A ring of 23 squares around 1/3 of a flux quantum

· · A B C D ·
· · E F G H ·
I J K ○ ○ L M
N O P Q R S ·
· · T U V W ·

A flux f = 1/3 threads the hole ○, and the lettered unit squares are field-free, with Neumann walls. Bound the lowest eigenvalue λ₁ of the continuum magnetic Laplacian.

Bounds, including those on the difference between two levels, are rounded outwards (lower ones down, upper ones up). Gaps and that difference come from the printed bounds.

For an upper bound, let ψ have constant modulus, and let its phase change only across the strips from the hole to the outside: BF, CG, LM, QU and RV of length 2; IJK of length 3. They add like resistors, to Σ1/length = 17/6, so λ₁ ≤ (2π/3)²/(23×17/6) ≤ 0.0674.

From below, split ψ into its means on the squares and a remainder, which costs at least π². That gives 1/λ₁ ≤ 1/a + 1/π², where a is the lowest level of the squares' graph Laplacian, with the phase 2π/3 on PQ and TU. Less 0.0248, that matrix has these Gaussian pivots:

square | neighbours | diagonal | pivot
A | B E | 1.9752 | 1.975
B | A C F | 2.9752 | 2.469
C | B D G | 2.9752 | 2.570
D | C H | 1.9752 | 1.586
E | A F K | 2.9752 | 2.345
F | B E G | 2.9752 | 1.829
G | C F H | 2.9752 | 1.634
H | D G L | 2.9752 | 1.246
I | J N | 1.9752 | 1.975
J | I K O | 2.9752 | 2.469
K | E J P | 2.9752 | 1.768
L | H M S | 2.9752 | 2.118
M | L | 0.9752 | 0.503
N | I O | 1.9752 | 1.340
O | J N P | 2.9752 | 1.299
P | K O Q T | 3.9752 | 1.957
Q | P R U | 2.9752 | 2.464
R | Q S V | 2.9752 | 2.569
S | L R W | 2.9752 | 1.640
T | P U | 1.9752 | 1.329
U | Q T V | 2.9752 | 1.327
V | R U W | 2.9752 | 1.287
W | S V | 1.9752 | 0.00093

All 23 are positive, so a > 0.0248 and λ₁ ≥ 0.0247. On Crouzeix–Raviart triangles of diameter h:

h | edges | Liu's bound | linear Ritz | gap/Ritz | time
1 | 153 | 0.0268 | 0.0341 | 21% | 20 ms
1/2 | 582 | 0.0288 | 0.0318 | 9.4% | 40 ms
1/4 | 2268 | 0.0297 | 0.0309 | 3.9% | 80 ms
1/8 | 8952 | 0.03004 | 0.03052 | 1.6% | 0.3 s

Given Liu's bound on a higher level, Lehmann–Goerisch with quartic elements encloses two.

f | graph bound | given | λ₁ | λ₂ | strips' bound
1/16 | 0.000898 | λ₃ ≥ 0.281 | 0.001094 to 0.001095 | 0.2071 to 0.2072 | 3π²/12512 ≤ 0.00237
1/8 | 0.00357 | λ₃ ≥ 0.297 | 0.004368 to 0.004369 | 0.1893 to 0.1894 | 3π²/3128 ≤ 0.00947
1/4 | 0.0140 | λ₃ ≥ 0.332 | 0.01728 to 0.01729 | 0.1474 to 0.1475 | 3π²/782 ≤ 0.0379
1/3 | 0.0247 | λ₃ ≥ 0.351 | 0.03028 to 0.03029 | 0.1202 to 0.1203 | 8π²/1173 ≤ 0.0674
3/8 | 0.0309 | λ₃ ≥ 0.359 | 0.03787 to 0.03788 | 0.1075 to 0.1076 | 27π²/3128 ≤ 0.0852
7/16 | 0.0406 | λ₃ ≥ 0.366 | 0.04983 to 0.04985 | 0.09055 to 0.09057 | 147π²/12512 ≤ 0.116
1/2 | 0.0465 | λ₃ ≥ 0.368 | 0.05731 to 0.05732 | 0.08140 to 0.08142 | 6π²/391 ≤ 0.152

At f = 1/2 they avoid crossing by 0.0240 to 0.0242, and the lower quartic state has these probabilities, in percent and uncertified:

  ·   · 3.9 2.8 1.6 0.9   ·
  ·   · 4.7 3.0 1.3 0.3   ·
9.4 8.2 6.6   ○   ○ 0.3 0.2
9.4 8.5 7.1 5.7 3.7 2.0   ·
  ·   · 7.0 5.8 4.3 3.3   ·